Ground state of 16 particles with the Riesz repulsion 1/r² on a hemisphere

16 identical classical particles lie on the part z ≥ 0 of the sphere ρ² + z² = 1 (ρ is the distance from the z axis). Each of the 120 pairs adds v = 1/r², with r the straight-line distance. Enclose the lowest energy E₀ over all configurations.

Bounds, including the cost of any other n, are rounded outwards (lower ones down, upper ones up) after allowing for numerical error, which can move even a round value. Gaps come from the printed bounds.

The tangent in r² at r = 1.46 gives v ≥ 0.93826 − 0.22009r² (rounded outwards). All points lie in a ball of squared radius 1, so Σ_pairs r² ≤ 256, and E₀ ≥ 56.2. A regular 16-gon at ρ = 1 has the distances 0.39, 0.765, 1.111, 1.414, 1.663, 1.848, 1.962, 2. Unrounded, they give v = 6.57, 1.71, 0.810, 0.500, 0.362, 0.293, 0.260, 0.250, so E₀ ≤ 170.1.

The best of 600 numerical descents (point group C3v), with its particles grouped by place on the meridian, and with distances and energies from the unrounded positions:
particles | ρ | z | azimuths φ (°) | nearest r | Σv within
1 | 0 | 1 | – | 0.816 | 0
6 | 0.75 to 0.76 | 0.65 to 0.67 | 20 80 140 200 260 320 | 0.71 to 0.75 | 15.4632
9 | 1 | 0 | 0 41 80 120 161 200 240 281 320 | 0.678 | 30.0100
Pairs between rows add 8.8021 (1 with 2), 4.5000 (1 with 3), 40.9484 (2 with 3). The total, verified and rounded up, gives E₀ ≤ 99.724.

Let K(x, x′) = Σ_m K_m(s, s′) cos m(φ − φ′), s being the place on the meridian. If each K_m is a positive semidefinite form in a few functions of s, then Σ_ij K, with i = j included, is a sum of squares. Subtracting it and sharing the one-body terms among the pairs gives E₀ ≥ 120 min [v − 2K(x, x′) + W(x) + W(x′)] with W = −K(x, x)/15. With functions adapted to the trial configuration above, a semidefinite program picks K at sampled positions, and the minimum is then bounded rigorously on small cells that cover all positions. Its dual, the relaxed optimum, is a pair distribution that no configuration need have. The table gives its (uncertified) particle count and mean z in zones cut midway between the rows above. Gaps are relative to 16a|v′(a)| = 69.6, with a = 0.678 the median nearest distance.
functions for m = 0, 1, … | relaxed optimum | lower bound | gap | seconds
3 2 1 1 | 0.06 at 0.97, 4.01 at 0.81, 11.93 at ≈0 | 80.1 | 28% | 4.1
4 3 2 2 1 | 0.17 at 0.96, 4.72 at 0.76, 11.11 at ≈0 | 92.19 | 11% | 5.1
6 4 4 3 2 2 1 1 | 1 at 1, 5.37 at 0.68, 9.63 at ≈0 | 98.71 | 1.5% | 6.0
8 6 5 5 4 4 3 3 2 2 1 | 1 at 1, 5.67 at 0.67, 9.33 at ≈0 | 99.540 | 0.26% | 10
10 8 8 7 7 6 6 5 5 4 3 3 2 2 1 | 1 at 1, 5.67 at 0.67, 9.33 at ≈0 | 99.585 | 0.20% | 11

A harmonic costs nothing on a thin ring where its own sum vanishes. On the trial's largest row, the unrounded angles give Σ_ij cos m(φ − φ′) = 0, 0, 0.01, 0, 0, 0.04, 0, 0, 80.82, 0, 0, 0.17, 0, 0 for m = 1 to 14. Of the best kernel's gap of 0.139 (with shares from unrounded values), 51% is the trial's Σ_ij K, led by m = 0 (43%) and m = 6 (6%). Passing from sampled positions to whole cells loses 14%, and the rest is pairs above the minimum.

The number n of particles with z > cos(25π/64) ≈ 0.337 is 7 in the trial and 6.67 in the best kernel's relaxed optimum. Once n is fixed, pairs with two, one or no particles there can have separate minima. For n = 7 a new kernel gives 21 × 0.89961 + 63 × 0.828286 + 36 × 0.794978 ≥ 99.693. One more kernel is made for n = 0 to 6 together and one for n = 8 to 16 together (42 s in all), and each n takes the best bound from any kernel, the earlier ones included:
n | E, at least
0 to 4 | 103.455
5 | 101.871
6 | 100.048
7 | 99.693
8 | 101.401
9 | 103.191
10 to 16 | 104.748
Every ground state thus has n = 7, and any other n costs at least 0.32 more. In all, 99.693 ≤ E₀ ≤ 99.724, a gap of 0.045% against the tangent's 63%.